The best order of 8 unequal parallel dipoles on a ring

8 classical particles move on a circle of radius 1: 2 of kind A (moment q = 2), 1 of kind B (moment q = 3), 4 of kind C (moment q = 6) and 1 of kind D (moment q = 9). A pair at chord distance r adds qq′/r³. Find the order in the ground state, and enclose its energy E₀.

Bounds, including the cost of other orders, are rounded outwards (lower ones down, upper ones up), and the closest rival's energy down and its slack up. Percentages come from the printed bounds.

Clusters first. Each pair is best off diametrically opposite, which gives AA 1 × 0.5, AB 2 × 0.75, AC 8 × 1.5, AD 2 × 2.25, BC 4 × 2.25, BD 1 × 3.375, CC 6 × 4.5, CD 4 × 6.75. So E₀ ≥ 84.875. The sum of a triple's three such pair energies has the minimum (certified as below) AAB 3.057 (×1), AAC 5.142 (×4), AAD 7.112 (×1), ABC 6.659 (×8), ABD 9.156 (×2), ACC 10.881 (×12), ACD 14.856 (×8), BCC 13.529 (×6), BCD 18.242 (×4), CCC 20.785 (×4), CCD 27.509 (×6). Each pair lies in 6 triples, and dividing the total by 6 gives E₀ ≥ 125.67. The 70 clusters of 4, divided by 15, give 175.58. The 56 clusters of 5, divided by 20, give 235.62.

In a fixed cyclic order a pair's angle θ stays between 0 and 2π, and with r = 2 sin(θ/2) its energy has a second derivative of at least (3/32)qq′. Under shifts δ with Σqδ = 0, the pairs' Taylor terms ½ × (3/32)qq′(δ − δ′)² add up to (15/8)Σqδ², as Σq = 40. So trial angles with net torques G (per radian) bound their whole order by E ≥ E_trial − Σ (2/15)G²/q. Take ACCBCCAD at 0, 40.44, 91.61, 135.42, 179.23, 230.4, 270.84, 315.42 degrees. For each later particle, a row gives the distance, the pair energy and the torque on that particle, each calculated from the angles.
A₁ | 0.691, 36.33063, 147.956 | 1.434, 4.06992, 5.936 | 1.851, 0.94678, 0.582 | 2, 1.5001, 0.015 | 1.81, 2.02486, −1.429 | 1.404, 1.44589, −2.201 | 0.759, 41.2337, −150.882
C₂ | 0.864, 55.87465, 175.047 | 1.474, 5.61692, 7.723 | 1.872, 5.48712, 3.095 | 1.992, 4.55135, −0.595 | 1.81, 2.02486, −1.429 | 1.351, 21.8779, −35.801
C₃ | 0.746, 43.33272, 161.65 | 1.385, 13.56399, 21.209 | 1.872, 5.48712, 3.095 | 2, 1.5001, 0.015 | 1.856, 8.45153, −5.098
B₄ | 0.746, 43.33272, 161.65 | 1.474, 5.61692, 7.723 | 1.851, 0.94678, 0.582 | 2, 3.375, 0
C₅ | 0.864, 55.87465, 175.047 | 1.434, 4.06992, 5.936 | 1.856, 8.45153, 5.098
C₆ | 0.691, 36.33063, 147.956 | 1.351, 21.8779, 35.801
A₇ | 0.759, 41.2337, 150.882
particle | G | slack
A₁ | 0.023 | 3.5×10⁻⁵
C₂ | −0.084 | 0.00016
C₃ | 0.112 | 0.00028
B₄ | 0 | 0
C₅ | −0.112 | 0.00028
C₆ | 0.084 | 0.00016
A₇ | −0.023 | 3.5×10⁻⁵
D₈ | 0 | 0
The rows' pair energies sum to 87.55188 + 95.4328 + 72.33546 + 53.27142 + 68.3961 + 58.20853 + 41.2337. The minimum for ACCBCCAD is therefore in [476.4289, 476.4299].

trial for ACCBCCAD | lower | upper | gap/E₀
equal spacing | −1972 | 494 | 518%
equilibrium rounded to 5° | 394 | 478 | 18%
equilibrium rounded to 1° | 414 | 477 | 13%
equilibrium rounded to 0.1° | 476.28 | 476.44 | 0.034%
Measured from the final upper bound, the cluster bounds leave 82%, 74%, 63% and 51%.

The closest rival, ACBCCCAD, taken at 0, 40.33, 84.03, 127.82, 179.13, 230.44, 270.89, 315.47, has the torques −0.074, −0.023, 0.045, 0.059, −0.173, 0.068, −0.004, 0.101, so it can't go below its energy less its slack, 476.572 − 0.002 = 476.57. Certifying all 54 orders (up to rotation and reflection) at their equilibria, in interval arithmetic, took 0.2 s. The table has the lowest 14 and the highest two.
rank | order | spacings, each to the nearest degree | E, at least
1 | ACCBCCAD | 40, 51, 44, 44, 51, 40, 45, 45 | 476.4298
2 | ACBCCCAD | 40, 44, 44, 51, 51, 40, 45, 45 | 476.572
3 | ACCACCBD | 40, 51, 40, 40, 51, 44, 48, 45 | 477.041
4 | ACBDACCC | 40, 44, 48, 45, 40, 51, 51, 40 | 477.179
5 | ACACCCBD | 40, 40, 40, 51, 51, 44, 48, 45 | 477.228
6 | ACBCCACD | 40, 44, 44, 51, 40, 40, 56, 45 | 478.55
7 | ACBCCADC | 40, 44, 44, 51, 40, 45, 56, 40 | 478.63
8 | ACACCBCD | 40, 40, 40, 51, 44, 44, 56, 45 | 478.66
9 | ACBCDACC | 40, 44, 44, 56, 45, 40, 51, 40 | 478.69
10 | ACBCACCD | 40, 44, 44, 40, 40, 51, 57, 45 | 479.02
11 | ACACBCCD | 40, 40, 40, 44, 44, 51, 57, 45 | 479.09
12 | ACBDCACC | 40, 44, 48, 56, 40, 40, 51, 40 | 479.22
13 | ABCCCCAD | 34, 43, 51, 51, 51, 40, 44, 44 | 479.26
14 | ACACCBDC | 40, 40, 40, 51, 44, 49, 56, 40 | 479.35
53 | AABCDCCC | 30, 33, 43, 56, 56, 51, 51, 39 | 490.07
54 | AABCCDCC | 30, 33, 43, 51, 56, 56, 51, 39 | 490.32
The first equilibrium's energy is at most 476.4299. So 476.4298 ≤ E₀ ≤ 476.4299, and the ground state is ACCBCCAD. Any inequivalent order costs at least 0.14 more, about 0.029% of E₀.